Is there a gap in a chain of 3 species with biased exchange?

Each site of an infinite chain has the states |0⟩, |1⟩, |2⟩, and H = Σhᵢ, where hᵢ acts on 2 consecutive sites as 3P₁ + 2P₂ + P₃, with orthogonal projectors on
P₁: |01⟩ − 2|10⟩
P₂: 2|02⟩ − 3|20⟩
P₃: |12⟩ − 2|21⟩
Bound Δ, the infimum of the positive spectrum over all finite defects and domain walls between zero-energy states.

All bounds are rounded outwards (lower ones down, upper ones up). The percentage after “at least” comes from the printed bounds, and is rounded down.

The moves conserve the counts N(1) and N(2). Up to period 3, the repeating patterns on which no term acts are 0, 1 and 2.

Upper bounds. H maps a finite defect in such patterns only to other shapes and positions of it, and any positive level among these is at least Δ (z is the Bloch phase per step, tried at ±1). A search of hundreds of defects for low levels gave these examples:
- …000 1 000… only hops, in steps of 1. On it 5H = 15 − 6z − 6z⁻¹. At z = 1 this is 3/5.
- …111 2 111… only hops, in steps of 1. On it 5H = 5 − 2z − 2z⁻¹. At z = 1 this is 1/5.
- …000 2 000… only hops, in steps of 1. On it 13H = 26 − 12z − 12z⁻¹. At z = 1 this is 2/13.

On 3 sites, h₁+h₂ splits the strings on which it acts into connected classes:
001 010 100 (and 1 more with this spectrum): [[3,−6,0], [−6,15,−6], [0,−6,12]]/5, eigenvalues 0, 9/5, 21/5
002 020 200 (and 1 more with this spectrum): [[8,−12,0], [−12,26,−12], [0,−12,18]]/13, eigenvalues 0, 14/13, 38/13
012 021 102 120 201 210: [[52,−26,−78,0,0,0], [−26,92,0,0,−60,0], [−78,0,196,−60,0,0], [0,0,−60,103,0,−26], [0,−60,0,0,129,−78], [0,0,0,−26,−78,208]]/65, eigenvalues 0, 0.641, 1.25, 2.18, 3.79, …
112 121 211 (and 1 more with this spectrum): [[1,−2,0], [−2,5,−2], [0,−2,4]]/5, eigenvalues 0, 3/5, 7/5

Lower bounds. Let εₘ be the least nonzero level of m consecutive terms with open ends. Terms more than 1 apart commute, so their products are ≥ 0, and ‖h‖ ≤ 3. Squaring the block and adding its translates, as Knabe did, then gives Δ ≥ (mεₘ − 3)/(m − 1), which no length below makes positive. A semidefinite program also finds a γ for which H² − γH splits into positive m-term pieces and positive distant products, so Δ ≥ γ.
m | largest matrix | εₘ ≥ | in the class of | unknowns in the program | γ | seconds
2 | 6 | 3/5 | 112 | 3 | 0.153846 | 0.03
3 | 12 | 0.4283 | 0112 | – | not run | <0.01
4 | 30 | 0.3382 | 01112 | – | not run | 0.02
5 | 90 | 0.2844 | 001112 | – | not run | 0.06
6 | 210 | 0.2519 | 0001112 | – | not run | 0.2

A short certificate, checked exactly, is M = {h₁,h₂} + ΣᵢΣ_P aᵢ(P) g(P) Pᵢ ≥ 0, where h = Σg(P) P:
projector | g | a₁, a₂ | g − Σa
P₁ | 3 | 3/2, 35/26 | 2/13
P₂ | 2 | 12/13, 12/13 | 2/13
P₃ | 1 | 2/7, 51/91 | 2/13
The anticommutators have total weight 1 at distance 1, as in H², and farther terms commute and have products ≥ 0. So the translates of M add up to at most H² − (2/13)H, and Δ ≥ 2/13. On each class of connected states on which a term acts, M is
001 010 100 (and 1 more with this spectrum): [[525,−1518,936], [−1518,4557,−3042], [936,−3042,2340]]/650, eigenvalues 0, 0.397, 11.0
002 020 200 (and 1 more with this spectrum): [[96,−240,144], [−240,600,−360], [144,−360,216]]/169, eigenvalues 0 (×2), 912/169
012 021 102 120 201 210: eigenvalues 0, 0.00440, 0.00854, 2.75, 9.07, …
112 121 211 (and 1 more with this spectrum): [[255,−692,364], [−692,1878,−988], [364,−988,520]]/2275, characteristic polynomial x(56875x² − 66325x + 6), eigenvalues 0, 0.0000905, 1.17

The certificate meets the last defect's level, so Δ = 2/13 exactly. The level ε₆ exceeds Δ by at least 63%.